The one-dimensional soft-Coulomb model of [Be–H–H]³⁺

Three electrons on a continuous line repel by w(r) = 1/√(r² + 1), in atomic units. Fixed nuclei of charges 4, 1 and 1 at x = −2.25, −0.25 and 2.25 attract each with v(x) = −4/√((x + 2.25)² + 1) − 1/√((x + 0.25)² + 1) − 1/√((x − 2.25)² + 1). E is the lowest doublet, and E′ the lowest quartet. Nuclear repulsion is not included.

Bounds, including those on v and orbital energies, are rounded outwards (lower ones down, upper ones up). Gaps come from the printed numbers.

Cutting the line at ±10 with Neumann conditions can only lower E, and v ≥ −0.696 outside. With one, two or three electrons out there, their repulsion dropped and the rest bounded as below, the energy is at least −7.063 − 0.696 = −7.759, −3.926 − 2 × 0.696 = −5.318 or −3 × 0.696 = −2.088. So a lower bound for |x| < 10 holds on the whole line, up to −7.759.

At the nuclei, v(−2.25) = −4 − 1/√5 − 1/√21.25 = −4.664, v(−0.25) = −4/√5 − 1 − 1/√7.25 = −3.160 and v(2.25) = −4/√21.25 − 1/√7.25 − 1 = −2.239. Inside the cuts, orbitals 1 to 5 have energies of at least −3.926, −2.875, −2.261, −1.856, −1.468. Dropping w gives E ≥ −2 × 3.926 − 2.875 = −10.727.

A preliminary trial state gives E ≤ −8.87. Bazley's inequality w ≥ P[P(w + c)⁻¹P]⁻¹P − c holds for any projection P and shift c > 0. If P keeps the orbital products with energy under the cutoff −8.87 + 3c, all others stay at or above −8.87, and a finite matrix gives the bound. Projected singly, the pairs in the orbitals (1,1,2), even or odd under exchange, would trade means for harmonic means:
pair | number | ⟨w⟩ | 1/⟨1/(w + 0.2)⟩ − 0.2
(1,1) even | 1 | 0.804 | 0.768
(1,2) odd | 1.5 | 0.625 − 0.086 ≈ 0.539 | 0.502
(1,2) even | 0.5 | 0.625 + 0.086 ≈ 0.711 | 0.650
First order is about −10.727 + 0.804 + 1.5 × 0.539 + 0.5 × 0.711 ≈ −8.759. The cutoff −8.27 keeps 15 doublets and gives −8.893. The best trial state's main configurations in the first eight orbitals have these uncertified weights.
orbitals | energy | in that matrix's lowest state | in the best trial state
(1,1,2) | −2 × 3.926 − 2.875 = −10.727 | 0.8265 | 0.8210
(1,1,3) | −2 × 3.926 − 2.261 = −10.113 | 0.1228 | 0.1233
(1,1,4) | −2 × 3.926 − 1.856 = −9.708 | 0.0344 | 0.0361
(1,2,3) | −3.926 − 2.875 − 2.261 = −9.062 | 0.0113 | 0.0128
(1,1,5) | −2 × 3.926 − 1.468 = −9.320 | 0.0018 | 0.0021
(1,2,4) | −3.926 − 2.875 − 1.856 = −8.657 | 0.0017 | 0.0020
(1,2,2) | −3.926 − 2 × 2.875 = −9.676 | 0.0010 | 0.0006
all others | – | 0.0005 | 0.0021

Rayleigh–Ritz with walls at ±10 gives upper bounds, and gaps are relative to w's effect, 1.85.
c | cutoff | Neumann states | lower | upper | gap | time
0.2 | −8.27 | 15 | −8.893 | −8.870 | 1.2% | 30 ms
0.5 | −7.37 | 37 | −8.8814 | −8.8733 | 0.44% | 30 ms
1 | −5.87 | 124 | −8.8765 | −8.8742 | 0.12% | 50 ms
2 | −2.87 | 676 | −8.87505 | −8.87472 | 0.018% | 0.21 s
So −8.87505 ≤ E ≤ −8.87472. Removing electrons in turn (the least spin is lowest, by Lieb–Mattis) leaves [Be–H–H]⁴⁺ in [−7.06201, −7.06200], costing 1.81271 to 1.81305, then [Be–H–H]⁵⁺ in [−3.92532, −3.92531], costing 3.13668 to 3.13670.

The same method encloses the other state.
state | bound without w (inside the cuts) | main orbitals and weight | lower | upper | minus E
lowest quartet | −9.062 | (1,2,3), 84% | −7.763296 | −7.763230 | [1.111424, 1.111820]

Moving the three nuclei gives:
spacings | nuclear repulsion | that plus E | E′ − E
1, 1.5 | 4w(1) + w(1.5) + 4w(2.5) = 4.8687 | [−5.09621, −5.09579] | [1.42342, 1.42428]
1.5, 2 | 4w(1.5) + w(2) + 4w(3.5) = 3.7649 | [−5.59646, −5.59610] | [1.21889, 1.21958]
2, 2.5 | 4w(2) + w(2.5) + 4w(4.5) = 3.027967 | [−5.84709, −5.84675] | [1.111424, 1.111820]
2.5, 3 | 4w(2.5) + w(3) + 4w(5.5) = 2.5173 | [−5.98076, −5.98000] | [1.06635, 1.06738]
3.5, 4 | 4w(3.5) + w(4) + 4w(7.5) = 1.8701 | [−6.09918, −6.09845] | [1.03060, 1.03195]
The total falls at each step outwards.